A moment hierarchy for spins 2 on a cuboctahedron

All 12 sites have spin s = 2. H = Σ J Sᵢ·Sⱼ over 24 bonds:
J = 1 on the path 1–2–…–12, 1–3, 1–6, 1–7, 2–8, 2–9, 3–5, 4–9, 4–10, 5–11, 6–11, 7–12, 8–12, 10–12
It has 2.4×10⁸ states and 48 site symmetries. Enclose its ground-state energy E₀.

Bounds are rounded outwards (lower ones down, upper ones up). Gaps and percentages come from the printed bounds.

Luttinger–Tisza. The matrix J has det(x − J) = x³(x + 2)⁵(x − 2)³(x − 4). Its lowest eigenvalue is −2 (5-fold), so J + μ ⪰ 0 for μ = 2. Then H + ½Σ μSᵢ² is a sum of squares, and E₀ ≥ −½Σ μ s(s+1) = −½(12×2×6) ≥ −72.000. With s² instead, unentangled states have ⟨H⟩ ≥ −48.000.

Or split H into solvable pieces and their symmetry images, and add up the minima. S(A) sums the spins on the sites A:
  0.5 S(1,2,3)² ≥ 0 [8 images]
Subtract the squares' s(s+1) terms, 12×6 = 72. So E₀ ≥ −72.

From above, couple spins of sizes a and b to c (a ⊗ b → c), step by step. In a coupled state Sᵢ acts as gᵢS(A) (projection theorem), with g = 1 at first. Joining A to B adds the energy K times the product S(A)·S(B), where K = Σ J gᵢgⱼ over the bonds between them:
  Align S(1,5,8,10) to 8: g = 1/4.
  Align S(2,4) to 4: g = 1/2.
  Align S(3,9) to 4: g = 1/2.
  Align S(6,12) to 4: g = 1/2.
  Align S(7,11) to 4: g = 1/2.
  S(2,4) with S(3,9), 4 ⊗ 4 → 4: product (20 − 20 − 20)/2 = −10, K = 4×1×(1/2)×(1/2) = 1, energy −10; g scales by 1/2 and 1/2.
  S(6,12) with S(7,11), 4 ⊗ 4 → 4: product (20 − 20 − 20)/2 = −10, K = 4×1×(1/2)×(1/2) = 1, energy −10; g scales by 1/2 and 1/2.
  S(2,3,4,9) with S(6,7,11,12), 4 ⊗ 4 → 8: product (72 − 20 − 20)/2 = 16, K = 0, energy 0; g scales by 1/2 and 1/2.
  S(1,5,8,10) with S(2,3,4,6,7,9,11,12), 8 ⊗ 8 → 0: product (0 − 72 − 72)/2 = −72, K = 16×1×(1/8)×(1/4) = 0.5, energy −36.
So E₀ ≤ −2×10 − 36 = −56, with S = 0.

Matrix-product states of spin 0 keeping 10, 30, 100 and 300 multiplets (11 s) certify E₀ ≤ −57.457, −58.761, −59.121 and −59.189. From below, minimize ⟨H⟩ over moments that obey ⟨O†O⟩ ≥ 0 for O in a growing span of operators, and two commutator conditions that any ground state meets. Quadratics are Sᵢ·Sⱼ, Sᵢ×Sⱼ and the symmetric traceless tensors SᵢᵃSⱼᵇ (also with i = j). Gaps are relative to the best trial energy, −59.189:
  the identity and the 12 spins, which is Luttinger–Tisza with the best μ (4 moments, <0.1 s): E₀ ≥ −72.000, gap 22%
  + quadratics on the 24 bonds (39 moments, 0.1 s): E₀ ≥ −62.964, gap 6.4%
  + quadratics on 60 pairs within distance 2 (73 moments, 0.1 s): E₀ ≥ −62.693, gap 5.9%
  + quadratics on all 66 pairs (73 moments, 0.2 s): E₀ ≥ −62.592, gap 5.7%
  + ⟨[H, Sᵢ·Sⱼ×Sₖ]⟩ = 0 (73 moments, <0.1 s): E₀ ≥ −62.559, gap 5.7%
  + ⟨[O†, [H, O]]⟩ ≥ 0 (73 moments, 0.4 s): E₀ ≥ −61.670, gap 4.2%
  + Sᵢ(Sⱼ·Sₖ) and Sᵢ·Sⱼ×Sₖ on connected sites (489 moments, 1 s): E₀ ≥ −60.376, gap 2.0%
So −5.0314 ≤ E₀/12 ≤ −4.9324. Entanglement gains at least −48 + 59.189 = 11.189, and the enclosure's width, 1.187, is 11% of that.

The quadratics gain 9.408 in reaching −62.592. That bound falls to −63.836 (13% of the gain lost) without Sᵢ·Sⱼ, falls to −71.321 (93% of the gain lost) without Sᵢ×Sⱼ and falls to −62.697 (1% of the gain lost) without the tensors.

Uncertified mean ⟨Sᵢ·Sⱼ⟩ in the last relaxation (trial state in brackets):
  distance 1: −2.52 (−2.47) on 24 pairs like 1–2
  distance 2: 0.40 (−0.26) on 24 pairs like 1–4, 1.63 (2.19) on 12 pairs like 1–5
  distance 3: −0.81 (0.51) on 6 pairs like 1–10
The pieces' gap of 22% arises as the trial state's unrounded correlations give 0.5 S(1,2,3)² ≈ 1.6 against 0.

With ⟨H⟩ at most the trial energy, quadratics and commutators certify that in any ground state ⟨Sᵢ·Sⱼ⟩, averaged over the 24 pairs like 1–4, is in [−1.72, 2], which leaves its sign open. Likewise S(S+1) ≤ 11.1, so the total spin is at most 2.